Is Seidl's plan optimal for three particles with a Lorentzian repulsion?

On a continuous line, the unit cells from x = 0 to 10 have constant densities ρ = A 0.1, B 0.15, C 0.15, D 0.15, E 0.15, F 0.15, G 0.2, H 0.35, J 0.65, K 0.95. Pairs at distance d repel with w = 49/(d² + 49). V is the least mean repulsion of any plan, a joint distribution of the 3 positions with density ρ.

Bounds on V are rounded outwards (lower ones down, upper ones up), and percentages come from the printed numbers. Numbers after “at least” are rounded down, and those after “within” up, as is the constant κ.

With ∫xρ = 21.15 and ∫x²ρ = 171.80, the mean d² of a pair is at most (171.80 − 447.32/3) ≈ 22.7, which would need a fixed centre of mass. As w is falling and convex in d², V ≥ 2.050.

The running totals of ρ are 0.1, 0.25, 0.4, 0.55, 0.7, 0.85, 1.05, 1.4, 2.05, 3. Seidl's plan puts particles where they reach t, t + 1 and t + 2, for t uniform in (0, 1), moving linearly through
t | positions | repulsion, at the unrounded positions
0 | 0, 6.75, 8.92 | 1.811
0.05 | 0.5, 7, 9 | 1.866
0.1 | 1, 7.14, 9.05 | 1.926
0.25 | 2, 7.57, 9.21 | 2.045
0.4 | 3, 8, 9.37 | 2.172
0.55 | 4, 8.23, 9.53 | 2.315
0.7 | 5, 8.46, 9.68 | 2.465
0.85 | 6, 8.69, 9.84 | 2.613
1 | 6.75, 8.92, 10 | 2.712
Integrating over t gives V ≤ 2.2760072. The plan would be optimal if w were convex in d, but w is concave below d ≈ 4.04. The tangent at d = 7 stays under w down to 0, and using it on that stretch makes w convex and gives V ≥ 2.1669513. The two differ because neighbours come within 1.08.

A plan on cell centres becomes a continuous one, with the same distances, when all particles slide together across their cells. This one gives V ≤ 2.2718:
probability | cells | d | repulsion, rounded
0.1 | AHK | 7, 9, 2 | 0.50000 + 0.37692 + 0.92453 = 1.80145
0.1 | BHK | 6, 8, 2 | 0.57647 + 0.43363 + 0.92453 = 1.93463
0.05 | BJJ | 7, 7, 0 | 0.50000 + 0.50000 + 1.00000 = 2.00000
0.15 | CJK | 6, 7, 1 | 0.57647 + 0.50000 + 0.98000 = 2.05647
0.15 | DJK | 5, 6, 1 | 0.66216 + 0.57647 + 0.98000 = 2.21863
0.15 | EJK | 4, 5, 1 | 0.75385 + 0.66216 + 0.98000 = 2.39601
0.05 | FHK | 2, 4, 2 | 0.92453 + 0.75385 + 0.92453 = 2.60291
0.1 | FJK | 3, 4, 1 | 0.84483 + 0.75385 + 0.98000 = 2.57868
0.05 | GGK | 0, 3, 3 | 1.00000 + 0.84483 + 0.84483 = 2.68966
0.1 | GHK | 1, 3, 2 | 0.98000 + 0.84483 + 0.92453 = 2.74936

For a lower bound, take any plan and round each coordinate up or down at random, independently and without bias, to a mesh of spacing h. That adds a variance of h²/6 on average, so if w″ ≤ κ the repulsion rises by at most κh²/6 for each pair, or κh²/2 in all. Here w″ peaks at d² = 49, and κ = 0.0103 suffices. Whatever the plan, each cell's weight goes equally to its ends, giving node occupations m. So for any potential u on the nodes, the rounded plan costs at least the mesh bound, Σmu + min(repulsion − Σu), minimized over all their configurations. For h = 1, with an optimal u rounded:
x = 0, 1, 2, 3, 4, 5, 6, 7, 8, 9, 10: m = 0.05, 0.125, 0.15, 0.15, 0.15, 0.15, 0.175, 0.275, 0.5, 0.8, 0.475; u = 0, 0.1231, 0.2659, 0.4189, 0.5902, 0.7669, 0.9141, 1.0251, 1.0251, 0.9686, 0.8426
Rounded down, Σmu is 2.45120 and the minimum is −0.20318, with particles at 1, 8 and 9.

Finer meshes, with upper bounds from sliding plans across cells of side h (the best of which stands for V in gap/V), give
h | nodes | mesh bound | κh²/2, rounded up | V ≥ | V ≤ | gap/V | time
1 | 11 | 2.2480 | 0.0052 | 2.2428 | 2.2718 | 1.3% | 0.01 s
1/2 | 21 | 2.2571 | 0.0013 | 2.2558 | 2.2627 | 0.31% | 0.01 s
1/4 | 41 | 2.25929 | 0.00033 | 2.25896 | 2.26061 | 0.073% | 0.03 s
1/8 | 81 | 2.25980 | 0.00009 | 2.25971 | 2.26015 | 0.019% | 0.1 s
1/16 | 161 | 2.259941 | 0.000021 | 2.259920 | 2.260027 | 0.0047% | 0.6 s
1/32 | 321 | 2.2599745 | 0.0000051 | 2.2599694 | 2.2599959 | 0.0012% | 4 s

In the finest mesh plan, particles can coincide, and the centre of mass has variance 0.41, against 0.88 in Seidl's. A particle's mean distance to its nearest neighbour, by its cell, is (uncertified)
cell | A | B | C | D | E | F | G | H | J | K
Seidl's plan | 6.47 | 5.86 | 5.29 | 4.62 | 3.85 | 3.08 | 2.35 | 1.68 | 1.29 | 1.39
mesh plan | 7.23 | 6.62 | 6.18 | 5.18 | 3.85 | 2.11 | 0.57 | 1.46 | 0.80 | 1.50

The best of these bounds are 2.2599694 ≤ V ≤ 2.2599959, so Seidl's plan is too high by at least 0.70%. Changing the range in w = s/(d² + s), and taking the better of the mesh h = 1/16 and the bounds from Seidl's plan:
s | V ≥ | V ≤ | Seidl's plan | which is
4 | 0.995740 | 0.996200 | 0.996757 | too high by at least 0.055%
16 | 1.7059 | 1.7062 | 1.7091 | too high by at least 0.16%
121 | 2.5987 | 2.5989 | 2.6173 | too high by at least 0.70%
441 | 2.86313 | 2.86316 | 2.87436 | too high by at least 0.39%